How a Zeeman field on C2 polarizes the rest of CH₂CHCHCHCHNH

C₅H₇N is the planar all-trans zigzag CH₂–CH–CH–CH–CH–NH, numbered 1 to 6 in that order. Its chain bonds lie in the yz plane at ±30° to +y, with the even atoms towards +z, and all its angles are 120°, with the zigzag continued by the H on N6. It has C1–C2 = 1.35, C2–C3 = 1.46, C3–C4 = 1.36, C4–C5 = 1.46, C5–N6 = 1.28, C–H = 1.09 and N–H = 1.01 Å. Ĥ is the Coulomb Hamiltonian of 6 π electrons (38 more are frozen) in 6 orbitals: π₁² π₂² π₃² of Hartree–Fock (RHF) in cc-pVDZ, and the 3 virtual π combinations closest to the STO-3G space. Its rounded integrals define a finite-basis problem, not the continuum one. Energies are in Eh, with totals counted from E(RHF) = −247.825 Eh. The Fock levels are π₁ −0.484 (27% on C5), π₂ −0.423 (29% on C2), π₃ −0.312 (27% each on C1 and C4), π₄ 0.165 (23% on C3), π₅ 0.303 and π₆ 0.401 (27% each on C3 and C4). Percentages are uncertified weights of orbitals on atoms and, below, of vectors in excitations i → a of the RHF determinant (only the largest are listed).

ψ is the lowest of 175 ¹A′ states (in Cs), with energy E₀. Let O_b be the π spin S_z on atom b, in Löwdin-orthogonalized projections of the valence STO-3G functions. Adding −εO_a to Ĥ, where a is C2, changes ⟨O_b⟩ by εR_b to first order. Bound R_b, first when b is C5. Bounds are rounded outwards. Widths are taken from the printed bounds; other table entries, intermediate steps and diagnostics use unrounded values.

As an exception, the self-response's ratio to the uncoupled one comes from the printed numbers. Its range is rounded outwards.

R_b = 2⟨f|K⁻¹|g⟩, where K = Ĥ − E₀, and f and g are O_aψ and O_bψ, both triplets. An untimed diagonalization, then verified, supplies ψ and the gap in K ⪰ Δ for each symmetry in which f has a part:
symmetry | states | lowest state | Δ | f consists of | ‖f‖ | ‖g‖ | ⟨f, g⟩
³A′ | 189 | 75% π₃ → π₄ | 0.156 | 28% π₂ → π₅ and 17% π₂ → π₆ | 0.4057 | 0.4054 | −0.0017

For any x and y, with residuals r = f − Kx and s = g − Ky, J = ⟨f, y⟩ + ⟨x, s⟩ is off by ⟨r|K⁻¹|s⟩. As ‖2K⁻¹ − 1/Δ‖ ≤ 1/Δ, R_b lies in 2J + (⟨r, s⟩ ± ‖r‖‖s‖)/Δ (Barnsley–Robinson). With x = y = 0 this is (−0.001678 ± 0.4057×0.4054)/0.156 ≈ [−1.07, 1.05]. Taking x = f/ω, with f's mean excitation energy ω = 0.274, and y likewise, gives −0.0239 + (−0.0009481 ± 0.1804×0.1766)/0.156 ≈ [−0.24, 0.18]. Later rows make J stationary in larger spaces: the span of O_cψ over all atoms c, or excitations of the determinant. Widths are relative to the uncertified R_b = −0.0486.
x and y | dimension | ms | 2J | centre shift | ± | R_b | relative width | R_a
x = y = 0 | 0 | 0.9 | 0 | −0.011 | 1.054 | [−1.07, 1.05] | 4360% | [0.00, 2.11]
x ∝ f, y ∝ g | 1 | 1 | −0.024 | −0.006 | 0.204 | [−0.24, 0.18] | 864% | [1.20, 1.62]
span of all O_cψ | 5 | 1 | −0.0491 | 0.0008 | 0.0208 | [−0.070, −0.027] | 88% | [1.372, 1.407]
singles | 9 | 1 | −0.027 | −0.05 | 0.9 | [−0.98, 0.83] | 3720% | [1.00, 2.90]
up to doubles | 54 | 1 | −0.022 | −0.049 | 0.887 | [−0.96, 0.82] | 3660% | [1.02, 2.90]
up to triples | 135 | 2 | −0.048 | −0.004 | 0.071 | [−0.13, 0.02] | 309% | [1.36, 1.53]
up to quadruples | 180 | 2 | −0.047 | −0.006 | 0.06 | [−0.12, 0.01] | 267% | [1.36, 1.51]

The 5 vectors made from the correlated ψ give an interval 41 times narrower than the 54 excitations of the determinant.

For all atoms, beside the uncertified sum over uncoupled RHF orbitals:
b | bonds from C2 | ⟨f, g⟩ | uncoupled | x ∝ f, y ∝ g | span of all O_cψ | first of all the trial spaces to fix the sign
C2 | 0 | 0.1646 | 0.352 | [1.20, 1.62] | [1.372, 1.407] | x ∝ f, y ∝ g
C1 | 1 | −0.1540 | −0.336 | [−1.60, −1.34] | [−1.490, −1.455] | x ∝ f, y ∝ g
C3 | 1 | −0.0227 | −0.023 | [−0.50, −0.01] | [−0.258, −0.208] | x ∝ f, y ∝ g
C4 | 2 | 0.0107 | 0.007 | [−0.01, 0.49] | [0.248, 0.297] | span of all O_cψ
C5 | 3 | −0.0017 | −0.001 | [−0.24, 0.18] | [−0.070, −0.027] | span of all O_cψ
N6 | 4 | 0.0031 | 0.001 | [−0.06, 0.20] | [0.072, 0.112] | span of all O_cψ

The signs provably alternate with the number of bonds. By the best bounds on R_a, the self-response is 3.89 to 4.00 times the uncoupled one.